Ground-state bootstrap of a soft mode with two components

On the whole of ℝ², with ħ = 1, H = ½(p_x² + p_y²) + V and
  V = −3(x² + y²) + 0.25(x² + y²)² + 0.5(x + y).
Bound the ground energy E₀ on both sides.

Bounds, including derived ones, are rounded outwards (lower ones down, upper ones up). Widths, growth factors and percentages come from the printed numbers, and keep two significant digits.

Expanded, V = 0.25x⁴ + 0.5x²y² + 0.25y⁴ − 3x² − 3y² + 0.5x + 0.5y. The ground state is invariant under (x, y) → (y, x). The partial derivatives of V are
  V_x = x³ + xy² − 6x + 0.5
  V_y = x²y + y³ − 6y + 0.5
Stationarity, ⟨[H, O]⟩ = 0, gives
  O = xp_x: ⟨p_x²⟩ = ⟨x⁴⟩ + ⟨x²y²⟩ − 6⟨x²⟩ + 0.5⟨x⟩
  O = p_x: ⟨x³⟩ + ⟨xy²⟩ − 6⟨x⟩ + 0.5 = 0
So E₀ = ⟨ε⟩, with ε = 0.75x⁴ + 1.5x²y² + 0.75y⁴ − 6x² − 6y² + 0.75x + 0.75y.

Every state has ⟨O†O⟩ ≥ 0, and the ground state also has ⟨O†[H, O]⟩ ≥ 0, as O cannot lower its energy. For O = ∂_x + W, with a polynomial W, these are ⟨P⟩ ≥ 0 and ⟨N⟩ ≥ 0, where
  P = xV_x + W² − W_x, N = ½V_xx − 2WV_x + 0.5|∇W|², and likewise in the other variables.

From below:
  O = ∂_x + 3 + 0.1x − 0.5x² − 0.5y²: P₁ = 1.25x⁴ + 1.5x²y² + 0.25y⁴ − 0.1x³ − 0.1xy² − 8.99x² − 3y² + 2.1x + 8.9
  O = ∂_y + 3 + 0.1y − 0.5x² − 0.5y²: P₂ = 0.25x⁴ + 1.5x²y² + 1.25y⁴ − 0.1x²y − 0.1y³ − 3x² − 8.99y² + 2.1y + 8.9
  ε − 0.499P₁ − 0.499P₂ − 0.049V_x − 0.049V_y = 0.0015x⁴ + 0.003x²y² + 0.0015y⁴ + 0.0009x³ + 0.0009x²y + 0.0009xy² + 0.0009y³ − 0.01699x² − 0.01699y² − 0.0039x − 0.0039y − 8.9312
This equals −8.99 + vᵀGv, where the positive pivots of G's Gaussian elimination show that it is a sum of squares:
  v = (x² + y², y, x, 1), G = [0.0015, 0.00045, 0.00045, −0.009; 0.00045, 0.00101, 0, −0.00195; 0.00045, 0, 0.00101, −0.00195; −0.009, −0.00195, −0.00195, 0.0588], pivots ≈ 0.0015, 8.8×10⁻⁴, 8.5×10⁻⁴, 0.0033
Hence E₀ ≥ −8.99.

From above:
  O = ∂_x + 0.6x − 0.2xy + 0.2y²: N₃ = 0.4x⁴y − 0.4x³y² + 0.4x²y³ − 0.4xy⁴ − 1.2x⁴ − 1.2x²y² − 2.4x²y + 2.4xy² + 8.72x² + 0.12xy + 0.4y² − 0.6x − 0.12y − 2.82
  O = ∂_y + 0.6y + 0.2x² − 0.2xy: N₄ = −0.4x⁴y + 0.4x³y² − 0.4x²y³ + 0.4xy⁴ − 1.2x²y² − 1.2y⁴ + 2.4x²y − 2.4xy² + 0.4x² + 0.12xy + 8.72y² − 0.12x − 0.6y − 2.82
  −ε − 0.65N₃ − 0.65N₄ − 0.05V_x − 0.05V_y = 0.03x⁴ + 0.06x²y² + 0.03y⁴ − 0.05x³ − 0.05x²y − 0.05xy² − 0.05y³ + 0.072x² − 0.156xy + 0.072y² + 0.018x + 0.018y + 3.616
This equals 3.4 + vᵀGv:
  v = (x² + y², y, x, 1), G = [0.03, −0.025, −0.025, −0.04; −0.025, 0.152, −0.078, 0.009; −0.025, −0.078, 0.152, 0.009; −0.04, 0.009, 0.009, 0.216], pivots ≈ 0.030, 0.13, 0.057, 0.13
Hence E₀ ≤ −3.4.

Give weight 1 to x and y and weight 2 to each momentum. Both conditions, for all O up to a total weight, and stationarity, for products of two such O, form a semidefinite program in the moments. Its least and greatest ⟨H⟩ bound E₀, and its duals are checked exactly. The width between the bounds is relative to the zero-point energy, E₀ − min V ≈ 2.00.

constraints | free moments | lower | upper | width | seconds
⟨V⟩ with position moments only | 8 | −10.7525 | none | — | 0.02
weight 2, without ⟨O†[H, O]⟩ ≥ 0 | 7 | −8.98 | none | — | 0.02
weight 2 (8 operators) | 9 | −8.98 | −4.06 | 2.5 | 0.04
weight 3 (16 operators) | 19 | −8.7535 | −7.44 | 0.66 | 0.07
weight 4 (30 operators) | 29 | −8.749380 | −8.7398 | 0.0048 | 0.2
weight 5 (50 operators) | 47 | −8.74929423 | −8.7492860 | 4.1×10⁻⁶ | 0.8
weight 6 (80 operators) | 64 | −8.74929407 | −8.74929405 | 1.0×10⁻⁸ | 3

Trial states give E₀ ≤ −8.35 (Hartree product) and E₀ ≤ −8.74929406 (44 oscillator states a variable). The bootstrap's upper bound passes the first at weight 4.

With constraints left out at weight 4, each bound's distance from the opposite end of the best interval, [−8.74929407, −8.74929406], grows by the factor in brackets:

restriction | lower | upper
momenta appear in no product | −8.760 (×120) | −4.79 (×420)
no product of two momenta | −8.74959 (×3.4) | −8.690 (×6.2)
⟨O†O⟩ only without momenta | −9.58 (×9700) | −8.63 (×13)
⟨O†[H, O]⟩ ≥ 0 only to weight 3, stationarity kept | −8.7526 (×38) | −7.45 (×140)
⟨O†O⟩ only to weight 3 | −8.7506 (×15) | −8.673 (×8.0)

The same constraints bound other means. The further columns are uncertified.

mean of | certified at weight 4 | a loose optimum at weight 2, without ⟨O†[H, O]⟩ ≥ 0 | Hartree product state
x | [−1.5744, −1.5694] | −0.40 | −2.14
x² | [3.0053, 3.0092] | 3.00 | 4.77
xy | [2.1508, 2.1548] | −2.06 | 1.77
x⁴ | [13.493, 13.512] | 12.57 | 25.76
p_x² | [0.9684, 0.9726] | 0.22 | 1.51

The covariance of x and y is in [−0.328, −0.308], so they are anticorrelated. A Gaussian with variances 0.21 and 0.21, centred at (−1.7, −1.7), gives E₀ ≤ −8.241, above the best upper bound by 25% of the zero-point energy. The harmonic approximation min V + ½Σω, with min V ≈ −10.7524 and ω ≈ 0.531, 3.584, gives −8.6949, which is provably too high.